The Neumann gap of a polyomino of 26 squares

· · A B · · · ·
C D E F G · H ·
· I J K L M N O
P Q · R S T · U
V W · X · · · ·
· Y · Z · · · ·

With ∂ψ/∂n = 0 on the boundary of these 26 unit squares, the continuum −∇² has λ₁ = 0. Bound λ₂. How good are the upper bounds from its area and moments?

Bounds are rounded outwards (lower ones down, upper ones up). Widths and ratios come from the printed bounds.

Let m be the mean of ψ on a square. Over adjacent pairs, Σ(m − m′)² ≤ ∫|∇ψ|², and the variance within the squares is at most ∫|∇ψ|²/π². Adding the variances between and within them gives 1/λ₂ ≤ 1/a + 1/π², where a is the gap of the squares' graph Laplacian.

Dropping AE, DI, EJ, GL, LS, MT and VW leaves a tree. Join every pair of squares by its path. By Cauchy–Schwarz, 26/a is at most the largest total length of the paths through one link.

link | smaller side | sizes | each side's summed distances to it | total length
JK | IJPQVWY | 7, 19 | 17, 47 | 7×19 + 19×17 + 7×47 = 785
IJ | IPQVWY | 6, 20 | 11, 66 | 6×20 + 20×11 + 6×66 = 736
FK | ABCDEFG | 7, 19 | 10, 54 | 7×19 + 19×10 + 7×54 = 701
KL | HLMNOU | 6, 20 | 13, 52 | 6×20 + 20×13 + 6×52 = 692
IQ | PQVWY | 5, 21 | 6, 86 | 5×21 + 21×6 + 5×86 = 661
LM | HMNOU | 5, 21 | 8, 72 | 5×21 + 21×8 + 5×72 = 633
MN | HNOU | 4, 22 | 4, 93 | 4×22 + 22×4 + 4×93 = 548
KR | RSTXZ | 5, 21 | 6, 60 | 5×21 + 21×6 + 5×60 = 531
EF | CDE | 3, 23 | 3, 77 | 3×23 + 23×3 + 3×77 = 369
NO | OU | 2, 24 | 1, 116 | 2×24 + 24×1 + 2×116 = 304
PQ | PV | 2, 24 | 1, 110 | 2×24 + 24×1 + 2×110 = 292
QW | WY | 2, 24 | 1, 110 | 2×24 + 24×1 + 2×110 = 292
DE | CD | 2, 24 | 1, 100 | 2×24 + 24×1 + 2×100 = 272
RS | ST | 2, 24 | 1, 84 | 2×24 + 24×1 + 2×84 = 240
RX | XZ | 2, 24 | 1, 84 | 2×24 + 24×1 + 2×84 = 240
BF | AB | 2, 24 | 1, 80 | 2×24 + 24×1 + 2×80 = 232
OU | U | 1, 25 | 0, 140 | 25 + 140 = 165
PV | V | 1, 25 | 0, 134 | 25 + 134 = 159
WY | Y | 1, 25 | 0, 134 | 25 + 134 = 159
CD | C | 1, 25 | 0, 124 | 25 + 124 = 149
HN | H | 1, 25 | 0, 118 | 25 + 118 = 143
ST | T | 1, 25 | 0, 108 | 25 + 108 = 133
XZ | Z | 1, 25 | 0, 108 | 25 + 108 = 133
AB | A | 1, 25 | 0, 104 | 25 + 104 = 129
FG | G | 1, 25 | 0, 82 | 25 + 82 = 107

So a ≥ 26/785 and λ₂ ≥ 0.0330. The full Laplacian has the diagonal (2, 2, 1, 3, 4, 4, 2, 1, 3, 3, 4, 4, 3, 3, 2, 2, 3, 3, 3, 2, 1, 2, 3, 2, 1, 1). With 0.0762 taken off it, the pivots are 1.92, 1.40, 0.924, 1.84, 2.67, 2.51, 1.53, 0.924, 2.23, 1.69, 2.35, 2.41, 2.51, 1.44, 1.23, 1.92, 1.57, 2.24, 1.57, 0.174, −0.603, 1.27, 1.16, 1.84, 0.034, 0.0020. Only U's is negative, so a > 0.0762 and λ₂ ≥ 0.0756. From above, try a bilinear ψ with these corner values:

  ·   ·   3   2   1   ·   ·   ·   ·
  9   8   5   2  −1  −4 −19 −18   ·
  9   9   7   2  −3  −7 −16 −19 −21
 19  15  11  −1  −5  −9 −13 −20 −21
 20  19  19  −6  −6  −9 −11 −22 −22
 21  22  22  −7  −7   ·   ·   ·   ·
  ·  23  23  −7  −7   ·   ·   ·   ·

Summed from A to Z, ∫|∇ψ|² = (34 + 34 + 4 + 52 + 106 + 106 + 112 + 28 + 208 + 484 + 160 + 120 + 280 + 172 + 16 + 84 + 256 + 94 + 76 + 64 + 16 + 28 + 54 + 6 + 6 + 0)/6 = 1300/3, ∫ψ² = (340 + 52 + 2758 + 1918 + 628 + 52 + 562 + 11674 + 4072 + 1042 + 190 + 1356 + 4690 + 10486 + 14770 + 12030 + 9340 + 772 + 1930 + 4000 + 16264 + 15142 + 15156 + 1524 + 18228 + 1764)/36 = 37685/9 and ∫ψ = 2. Without its mean, ψ gives λ₂ ≤ 0.104. On triangles of diameter h, Crouzeix–Raviart elements with Liu's correction, and conforming linear ones, give these lower and upper bounds:

h | edges | lower | upper | width/upper | time
1 | 176 | 0.082 | 0.106 | 23% | 9 ms
1/2 | 664 | 0.0887 | 0.0981 | 9.6% | 20 ms
1/4 | 2576 | 0.0914 | 0.0952 | 4.0% | 40 ms
1/8 | 10144 | 0.0925 | 0.0941 | 1.7% | 0.3 s (also bounding λ₃ to λ₆)

From the picture's lower left corner, the centroid is (45/13, 83/26), the variances of x and y are 2206/507 and 3877/2028, and their covariance is 63/169. So 4x + y, less its mean, gives λ₂ ≤ 0.229, which is 2.4 times the table's 0.0941. The disc of equal area (Szegő–Weinberger) gives 1.8412²π/26 ≤ 0.410, or 4.4 times.